Quantum bond vibrations in a C₁₈H₁₂ skeleton with two five-membered rings, one six-membered ring and one eight-membered ring

In a Su–Schrieffer–Heeger model without Coulomb terms, 18 π electrons in all, each of spin ½, move on 18 carbon atoms, bonded along 1–2–3–4–5–1, 3–11–10–9–8–7–6–4, 8–15–14–13–12–9, 12–18–17–16–13. The one-electron matrix h has −t on each of the 21 bonds, and each t is the coordinate of its own untruncated oscillator, with the potential (t − 1)²/κ and the quantum ω. In units of an unstrained bond's hopping, κ = 0.8 and ω = 0.1. Enclose the ground energy E, counted from the free oscillators' zero-point energy.

Bounds are rounded outwards (lower ones down, upper ones up), and both terms of a bond's energy are rounded so as to lower it. The tables' gaps come from the printed numbers.

At t = 1, det(x + h) = x(x¹⁷ − 21x¹⁵ + 180x¹³ − 4x¹² − 817x¹¹ + 56x¹⁰ + 2129x⁹ − 292x⁸ − 3213x⁷ + 716x⁶ + 2660x⁵ − 842x⁴ − 1025x³ + 414x² + 107x − 48). The occupied Hückel levels are −2.457, −2.250, −1.809, −1.556, −1.285, −1.065, −0.808, −0.522, −0.441, which give −24.386. A Lewis structure that doubles 1–2, 3–11, 4–5, 6–7, 8–15, 9–10, 12–18, 13–14, 16–17, at t = 1.8, gives E ≤ −9·2.8 = −25.2.

At any geometry the electrons' energy is at least −tr|X|, with X = h − μ, and tr|X| ≤ tr(A + XA⁻¹X)/2 for every matrix A > 0. That is quadratic in the t's, so H lies above a set of softened harmonic oscillators. For μ = 0 and a diagonal A, each atom adds −A/2. A bond gains −ct², with c the mean of 1/A on its two atoms, and its ground energy is −c/(1 − κc) + (ω/2)(√(1 − κc) − 1).
A = 2.3, as in McClelland's bound, gives E ≥ −18·1.15 − 21(0.6667 + 0.0097) = −34.9044. Better, take A = 2.2 on the twelve atoms with two bonds and 2.6 on the six atoms with three bonds:
seven bonds of type 2–2: c = 5/11, 1 − κc = 7/11, energy −0.7143 − 0.0102
ten bonds of type 2–3: c = 60/143, 1 − κc = 95/143, energy −0.6316 − 0.0093
four bonds of type 3–3: c = 5/13, 1 − κc = 9/13, energy −0.5556 − 0.0084
So E ≥ −(12·2.2 + 6·2.6)/2 − 7·0.7245 − 10·0.6409 − 4·0.564 = −34.7365.

From above, relaxing the bonds to t = 1 + κp, with p the bond order, moves the levels to −3.54, −3.25, −2.65, −2.36, −1.97, −1.55, −1.21, −0.78, −0.68, at an elastic cost of 5.807. From the unrounded levels, that determinant gives E ≤ −30.174, and mixing in states with one phonon and one electron–hole pair gives E ≤ −30.261 (50 ms). The unrounded levels' HOMO–LUMO gap goes from 0.441 to 0.739. The tables give upper minus lower bound relative to the upper bound's gain over Hückel, here 5.875. The choice A = |X|, with μ at the Fermi level, makes the inequality exact at one geometry. At the relaxed one its diagonal is 1.94, 1.87, 2.18, 2.18, 1.87, 1.91, 1.88, 2.22, 2.20, 1.89, 1.91, 2.19, 2.22, 1.94, 1.95, 1.82, 1.97, 1.83. The first two rows are worked above, and the last bound is a separate certificate with a full matrix A.
A | E ≥ | gap
a number | −34.9044 | 79%
by number of bonds | −34.7365 | 76%
|X| with every t ≈ 1.46 | no bound: the oscillators are unstable | undefined
|X| at the relaxed geometry | no bound: the oscillators are unstable | undefined
optimized (60 ms) | −30.617 | 6.1%

The optimized A leaves frequencies of 0.34 to 0.83 times ω. Against the determinant it loses 0.443, 8.0% of that in the potential's minimum and 92.0% in zero-point energy, while the phonon admixture gains 0.087. Uncertified:
bonds | Hückel p | relaxed t | mean t in the lower bound
1–2 | 0.65 | 1.51 | 1.51
1–5 | 0.64 | 1.51 | 1.50
2–3 | 0.60 | 1.50 | 1.48
3–4 | 0.36 | 1.24 | 1.27
3–11 | 0.59 | 1.48 | 1.45
4–5 | 0.61 | 1.50 | 1.48
4–6 | 0.58 | 1.48 | 1.44
6–7 | 0.66 | 1.52 | 1.55
7–8 | 0.57 | 1.47 | 1.43
8–9 | 0.42 | 1.33 | 1.35
8–15 | 0.57 | 1.43 | 1.44
9–10 | 0.59 | 1.48 | 1.44
9–12 | 0.52 | 1.42 | 1.42
10–11 | 0.64 | 1.52 | 1.54
12–13 | 0.48 | 1.38 | 1.37
12–18 | 0.57 | 1.46 | 1.45
13–14 | 0.55 | 1.41 | 1.43
13–16 | 0.57 | 1.47 | 1.44
14–15 | 0.71 | 1.60 | 1.57
16–17 | 0.66 | 1.52 | 1.52
17–18 | 0.66 | 1.53 | 1.52

one change | range of relaxed t | E ≥, relaxed A | E ≥, optimized A | E ≤ | gap
ω = 0.03 | as above | unstable | −30.318 | −30.202 | 2.0%
ω = 0.3 | as above | unstable | −31.361 | −30.403 | 16%
ω = 0.5 | as above | unstable | −32.018 | −30.520 | 24%
ω = 1 | as above | unstable | −33.476 | −30.746 | 43%
κ = 0.1 | 1.04 to 1.07 | −25.175 | −25.173 | −25.122 | 6.9%
κ = 0.2 | 1.07 to 1.14 | −25.961 | −25.956 | −25.858 | 6.7%
κ = 0.3 | 1.10 to 1.22 | −26.745 | −26.737 | −26.593 | 6.5%
κ = 1.2 | 1.34 to 1.98 | unstable | −33.745 | −33.199 | 6.2%
κ = 1.5 | 1.43 to 2.30 | unstable | −36.142 | −35.465 | 6.1%